Positive kernels for the spin-½ chain with Heisenberg couplings (1/r)(1/2)^(r − 1)

Each site n ∈ ℤ has a spin Sₙ of length ½ (ħ = 1), and

H = Σₙ Σᵣ J(r) Sₙ·Sₙ₊ᵣ,

with J(r) = (1/r)(1/2)^(r − 1) for every r ≥ 1. Bound the ground-state energy per site, e, with no cut-off on the range.

Bounds are rounded outwards (lower ones down, upper ones up), and each term of a lower bound, such as the self-energy, is rounded down. Gaps and percentages come from the printed numbers.

For a block of ℓ adjacent spins with total spin T, let Q(ℓ) = T² ≥ 0. Summed over positions, it holds each pair at distance r < ℓ with weight 2(ℓ − r), and each Sₙ² with weight ℓ. Since J = 1, 1/4, 1/12, 1/32, 1/80, 1/192, … is convex, the numbers a(ℓ) = [J(ℓ − 1) − 2J(ℓ) + J(ℓ + 1)]/2 are positive: a(4) = 1/60, a(5) = 11/1920, a(6) ≈ 0.00216, a(7) ≈ 0.000860, …. Per site, the sum of a(ℓ)Q(ℓ) over ℓ ≥ 4 is ½G(0) Sₙ² + Σᵣ G(r) Sₙ·Sₙ₊ᵣ, where G equals J for r ≥ 3 and continues inwards along a straight line, G(2) = 13/96, G(1) = 3/16 and G(0) = 23/96. G is called a positive kernel because this operator is nonnegative. Odd blocks have half-integer spin and Q ≥ 3/4, so it is even at least (3/4)[a(5) + a(7) + …] ≥ 0.0050.

Taking that operator out of H leaves J − G = 13/16 at r = 1 and 11/96 at r = 2, and the self-energy −(23/192) Sₙ² = −23/256. Apart from that constant, this is the sum of the translates of

K = (13/32) (S₁·S₂ + S₂·S₃) + (11/96) S₁·S₃,

and so at least K's lowest level per site. The sectors of K begin at −145/384 ≈ −0.377604 for total spin ½ (2 multiplets) and 89/384 ≈ 0.232 for 3/2 (1). So e ≥ −0.3777 − 0.0899 + 0.005 = −0.4626.

A matrix-product state of bond dimension 24, with blocks of over 49 spins bounded piecewise by Cauchy–Schwarz, gives e ≤ −0.4088. It has ⟨Q(4)⟩ = 0.76, ⟨Q(5)⟩ = 0.87, ⟨Q(6)⟩ = 0.83, ⟨Q(7)⟩ = 0.91 and ⟨Q(12)⟩ = 0.95. Its Σ a(ℓ)[⟨Q(ℓ)⟩ − min Q(ℓ)] over 4 ≤ ℓ ≤ 49 is 0.0157, which is 29% of the gap from −0.4088 down to −0.4626.

Using only blocks with ℓ ≥ 6 gives G(0), …, G(4) ≈ 0.0490, 0.0417, 0.0344, 0.0271, 0.01979, so J − G ≈ 0.9583, 0.2156, 0.0562, 0.0115. Sharing each remaining term unevenly among its copies on five spins gives

K = 0.2 S₁·S₂ + 0.27915 S₂·S₃ + 0.27915 S₃·S₄ + 0.2 S₄·S₅ + 0.1 S₁·S₃ + 0.0156 S₂·S₄ + 0.1 S₃·S₅ + 0.0281 S₁·S₄ + 0.0281 S₂·S₅ + 0.0115 S₁·S₅.

The sectors of K begin at −0.4143 for total spin ½, −0.213 for 3/2 and 0.3104 for 5/2. So e ≥ −0.4143 − 0.0184 (self-energy) + 0.0007 (odd blocks) − 0.0002 (rounding of the couplings) = −0.4322.

Below, couplings that fit in a cluster are bounded by minimizing over density matrices with equal left and right marginals. The longer ones are each set to their least value, −0.75 J(r), or absorbed in a kernel that equals J at those distances. It is the straight line, or an optimized one that may hold any squares of weighted sums of 25 adjacent spins and reweight the odd blocks. A gap is the distance to −0.4088 as a fraction of |e| ≈ 0.4088.

spins | ΣJ beyond the cluster | bond by bond | gap | straight line | gap | optimized | gap | its time
3 | 0.14 | −0.540 | 32% | −0.4624 | 13% | −0.462 | 13% | 0.1 s
4 | 0.053 | −0.519 | 27% | −0.4624 | 13% | −0.462 | 13% | 0.09 s
5 | 0.022 | −0.445 | 8.9% | −0.432 | 5.7% | −0.432 | 5.7% | 0.1 s
6 | 0.0092 | −0.442 | 8.1% | −0.432 | 5.7% | −0.432 | 5.7% | 0.1 s
7 | 0.0040 | −0.424 | 3.7% | −0.422 | 3.2% | −0.422 | 3.2% | 0.5 s
8 | 0.0018 | −0.424 | 3.7% | −0.422 | 3.2% | −0.422 | 3.2% | 0.3 s
9 | 0.00079 | −0.4171 | 2.0% | −0.4166 | 1.9% | −0.4166 | 1.9% | 0.8 s
10 | 0.00036 | −0.4170 | 2.0% | −0.4166 | 1.9% | −0.4166 | 1.9% | 6 s

Altogether −0.4166 ≤ e ≤ −0.4088. The lower bound comes from the table's optimized entry for ten spins, by a separate certificate that is not printed. On ten spins the treatment of the far bonds hardly matters. The kernels there, and the uncertified means of Sₙ·Sₙ₊ᵣ, are:

r | J | straight-line G | optimized G | mean with the optimized G | in the trial state
0 | – | 0.00126 | 0.00614 | – | –
1 | 1.0 | 0.00115 | 0.00553 | −0.450 | −0.442
2 | 0.25 | 0.00105 | 0.00500 | 0.177 | 0.167
3 | 0.083 | 0.00094 | 0.00443 | −0.153 | −0.130
4 | 0.031 | 0.00083 | 0.00382 | 0.113 | 0.087
5 | 0.013 | 0.00073 | 0.00321 | −0.122 | −0.076
6 | 0.0052 | 0.00062 | 0.00260 | 0.113 | 0.059
7 | 0.0022 | 0.00051 | 0.00199 | −0.153 | −0.054
8 | 0.00098 | 0.00041 | 0.00139 | 0.177 | 0.044
9 | 0.00043 | 0.00030 | 0.00081 | −0.450 | −0.042